Order of two Bloch levels at R in a simple cubic lattice with space group Pn3̄m

A particle in the infinite continuum has H = −∇² + V, with

V = C₁ − 0.5 C₂
C₁ = cos x cos y cos z
C₂ = cos 2x sin y sin z + cyclic

Lengths are in units of a/2π and energies of (2πħ/a)²/2m, for a cube of side a. Reciprocal vectors G = (h, j, l) have integer entries, and |G|² = h² + j² + l².

At Bloch vector k = (1/2, 1/2, 1/2), sector A is even under (x, y, z) → (−z + π, y, −x + π) and (−y + π, −x + π, z), and odd under (−x, y + π, z + π). Sector B is even under (−x, y + π, z + π), (−z + π, y, −x + π) and (y, x, z). Bound their lowest levels, E_A and E_B, and Δ = E_B − E_A. “+ cyclic” adds the two images, under x → y → z → x, of all the terms before it in its sum.

Bounds are rounded outwards (lower ones down, upper ones up), and each term in a sum's upper bound is rounded up. Percentages, and bounds on Δ for this V, come from the printed numbers.

Term by term V ≥ −(1×1 + 0.5×3) = −2.5, and subdividing the cell proves V ≥ v = −1.01.

Sector A has symmetrized waves of kinetic energy 0.75, 2.75, 4.75, …, of which seven are needed.

function | kinetic energy t | mean square
f₁ = sin(x/2 + y/2) cos(z/2) + cos(x/2 − y/2) sin(z/2) | 0.75 | 1/2
f₂ = sin(3x/2 + y/2 + z/2) − sin(3x/2 + y/2 − z/2) − sin(3x/2 − y/2 + z/2) − sin(3x/2 − y/2 − z/2) + cyclic | 2.75 | 6
f₃ = sin(3x/2 + 3y/2 + z/2) + sin(3x/2 + 3y/2 − z/2) − sin(3x/2 − 3y/2 + z/2) + sin(3x/2 − 3y/2 − z/2) + cyclic | 4.75 | 6
f₄ = sin(5x/2 + y/2 + z/2) + sin(5x/2 + y/2 − z/2) + sin(5x/2 − y/2 + z/2) − sin(5x/2 − y/2 − z/2) + cyclic | 6.75 | 6
f₅ = sin(3x/2 + 3y/2) cos(3z/2) + cos(3x/2 − 3y/2) sin(3z/2) | 6.75 | 1/2
f₆ = sin(5x/2 + 3y/2 + z/2) − sin(5x/2 + 3y/2 − z/2) + sin(5x/2 − 3y/2 + z/2) + sin(5x/2 − 3y/2 − z/2) + sin(5x/2 + y/2 + 3z/2) + sin(5x/2 + y/2 − 3z/2) − sin(5x/2 − y/2 + 3z/2) + sin(5x/2 − y/2 − 3z/2) + cyclic | 8.75 | 12
f₇ = sin(5x/2 + 3y/2 + 3z/2) − sin(5x/2 + 3y/2 − 3z/2) − sin(5x/2 − 3y/2 + 3z/2) − sin(5x/2 − 3y/2 − 3z/2) + cyclic | 10.75 | 6

C₁f₁ = −(1/8) f₁ − (1/16) f₂ + (1/16) f₃ + (1/8) f₅
C₂f₁ = (1/16) f₂ + (1/8) f₃ + (1/16) f₄ − (3/8) f₅ − (1/16) f₆ − (1/16) f₇
Vf₁ = −0.125 f₁ − 0.09375 f₂ − 0.03125 f₄ + 0.3125 f₅ + 0.03125 f₆ + 0.03125 f₇

So f₁ has energy θ = 0.75 − 0.125 = 0.625, and squared couplings (after normalization) w₂ = 0.09375²×12 = 27/256, w₄ = 0.03125²×12 = 3/256, w₅ = 0.3125² = 25/256, w₆ = 0.03125²×24 = 0.0234375 and w₇ = 0.03125²×12 = 3/256. Orthogonal to f₁, H ≥ t + v ≥ 2.75 − 1.01 = 1.74. By the Schur complement, any E below 1.74 with Σ w/(t + v − E) ≤ θ − E is a lower bound. At E = 0.51 the sum is (27/256)/1.23 + 0.109375/5.23 + 0.0234375/7.23 + (3/256)/9.23 ≤ 0.086 + 0.021 + 0.004 + 0.002 = 0.113, and θ − E = 0.115, so E_A ≥ 0.51. Temple's inequality, with variance Σw = 0.25 and the second level at least 1.74, gives 0.625 − 0.25/1.115 ≥ 0.40. V averages 0 in f₂, so f₁ + u f₂ has energy (0.625 − 2.25 u + 33 u²)/(1 + 12 u²), and u = 0.043 gives E_A ≤ 0.58.

Sector B starts at t = 0.75, 2.75, 4.75, …, of which seven are needed.

function | t | mean square
g₁ = sin(x/2 + y/2) sin(z/2) + cos(x/2 − y/2) cos(z/2) | 0.75 | 1/2
g₂ = cos(3x/2 + y/2 + z/2) + cos(3x/2 + y/2 − z/2) + cos(3x/2 − y/2 + z/2) − cos(3x/2 − y/2 − z/2) + cyclic | 2.75 | 6
g₃ = cos(3x/2 + 3y/2 + z/2) − cos(3x/2 + 3y/2 − z/2) + cos(3x/2 − 3y/2 + z/2) + cos(3x/2 − 3y/2 − z/2) + cyclic | 4.75 | 6
g₄ = cos(5x/2 + y/2 + z/2) − cos(5x/2 + y/2 − z/2) − cos(5x/2 − y/2 + z/2) − cos(5x/2 − y/2 − z/2) + cyclic | 6.75 | 6
g₅ = sin(3x/2 + 3y/2) sin(3z/2) + cos(3x/2 − 3y/2) cos(3z/2) | 6.75 | 1/2
g₆ = cos(5x/2 + 3y/2 + z/2) + cos(5x/2 + 3y/2 − z/2) − cos(5x/2 − 3y/2 + z/2) + cos(5x/2 − 3y/2 − z/2) + cos(5x/2 + y/2 + 3z/2) − cos(5x/2 + y/2 − 3z/2) + cos(5x/2 − y/2 + 3z/2) + cos(5x/2 − y/2 − 3z/2) + cyclic | 8.75 | 12
g₇ = cos(5x/2 + 3y/2 + 3z/2) + cos(5x/2 + 3y/2 − 3z/2) + cos(5x/2 − 3y/2 + 3z/2) − cos(5x/2 − 3y/2 − 3z/2) + cyclic | 10.75 | 6

C₁g₁ = (1/8) g₁ + (1/16) g₂ + (1/16) g₃ + (1/8) g₅
C₂g₁ = (1/16) g₂ − (1/8) g₃ − (1/16) g₄ + (3/8) g₅ − (1/16) g₆ + (1/16) g₇
Vg₁ = 0.125 g₁ + 0.03125 g₂ + 0.125 g₃ + 0.03125 g₄ − 0.0625 g₅ + 0.03125 g₆ − 0.03125 g₇

Here θ = 0.75 + 0.125 = 0.875, and w₂ = 0.03125²×12 = 3/256, w₃ = 0.125²×12 = 0.1875, w₄ = 0.03125²×12 = 3/256, w₅ = 0.0625² = 1/256, w₆ = 0.03125²×24 = 0.0234375 and w₇ = 0.03125²×12 = 3/256. E must stay below 2.75 − 1.01 = 1.74. At E = 0.791 the sum is (3/256)/0.949 + 0.1875/2.949 + 0.015625/4.949 + 0.0234375/6.949 + (3/256)/8.949 ≤ 0.0124 + 0.0636 + 0.0032 + 0.0034 + 0.0014 = 0.0840, and θ − E = 0.084, so E_B ≥ 0.791. Temple's inequality, with variance Σw = 0.25, gives 0.875 − 0.25/0.865 ≥ 0.585. V averages 0 in g₃, so g₁ + u g₃ has energy (0.875 + 3 u + 57 u²)/(1 + 12 u²), and u = −0.032 gives E_B ≤ 0.828.

So far 0.211 ≤ Δ ≤ 0.318, which already puts A lower. Now let P project on a sector's n functions of least kinetic energy, listed above or not. Ritz's upper bound ignores the rest. Schur's lower bound keeps the couplings to them, but lowers V to −1.01 among them. Aronszajn's lowers W = V + 1.01 ≥ 0 to WP(PWP)⁻¹PW, and also bounds the second level, which Temple's inequality needs.

sector | n | Ritz (upper) | Schur | Aronszajn | Temple | (upper − best lower)/splitting | time
A | 1 | 0.625 | 0.513 | 0.525 | 0.433 | 39% | 5 ms
A | 3 | 0.576 | 0.552 | 0.553 | 0.515 | 8.9% | 5 ms
A | 7 | 0.55633 | 0.55613 | 0.55613 | 0.55521 | 0.077% | 5 ms
A | 16 | 0.5561514 | 0.5561483 | 0.5561483 | 0.5561188 | 0.0012% | 6 ms
B | 1 | 0.875 | 0.791 | 0.796 | 0.592 | 30% | 5 ms
B | 3 | 0.8219 | 0.8142 | 0.8143 | 0.8018 | 2.9% | 5 ms
B | 7 | 0.81572 | 0.81559 | 0.81560 | 0.81508 | 0.046% | 5 ms
B | 16 | 0.81560929 | 0.81560847 | 0.81560847 | 0.81560131 | 0.00032% | 6 ms

Hence 0.25945707 ≤ Δ ≤ 0.25946099, and A is lower. Among all the levels at this k (uncertified), E_A is band 1 and E_B is band 5.

First-order perturbation theory gives Δ = 0.25. Second order gives 0.625 − (27/256)/2 − 0.109375/6 − 0.0234375/8 − (3/256)/10 ≈ 0.549935 for A, which is provably too low, by about 2.4% of |Δ|. For B it gives 0.875 − (3/256)/2 − 0.1875/4 − 0.015625/6 − 0.0234375/8 − (3/256)/10 ≈ 0.815560, which is provably too low, by about 0.019% of |Δ|.

With λV in place of V, the two unrounded second-order sums predict Δ ≈ 0.25 λ + 0.01563 λ².

λ | predicted | certified Δ
−1 | −0.234 | [−0.228, −0.227]
0.25 | 0.0635 | [0.0633, 0.0634]
0.5 | 0.129 | [0.128, 0.129]
1 | 0.266 | [0.259, 0.260]
2 | 0.563 | [0.518, 0.519]
4 | 1.25 | [0.982, 0.983]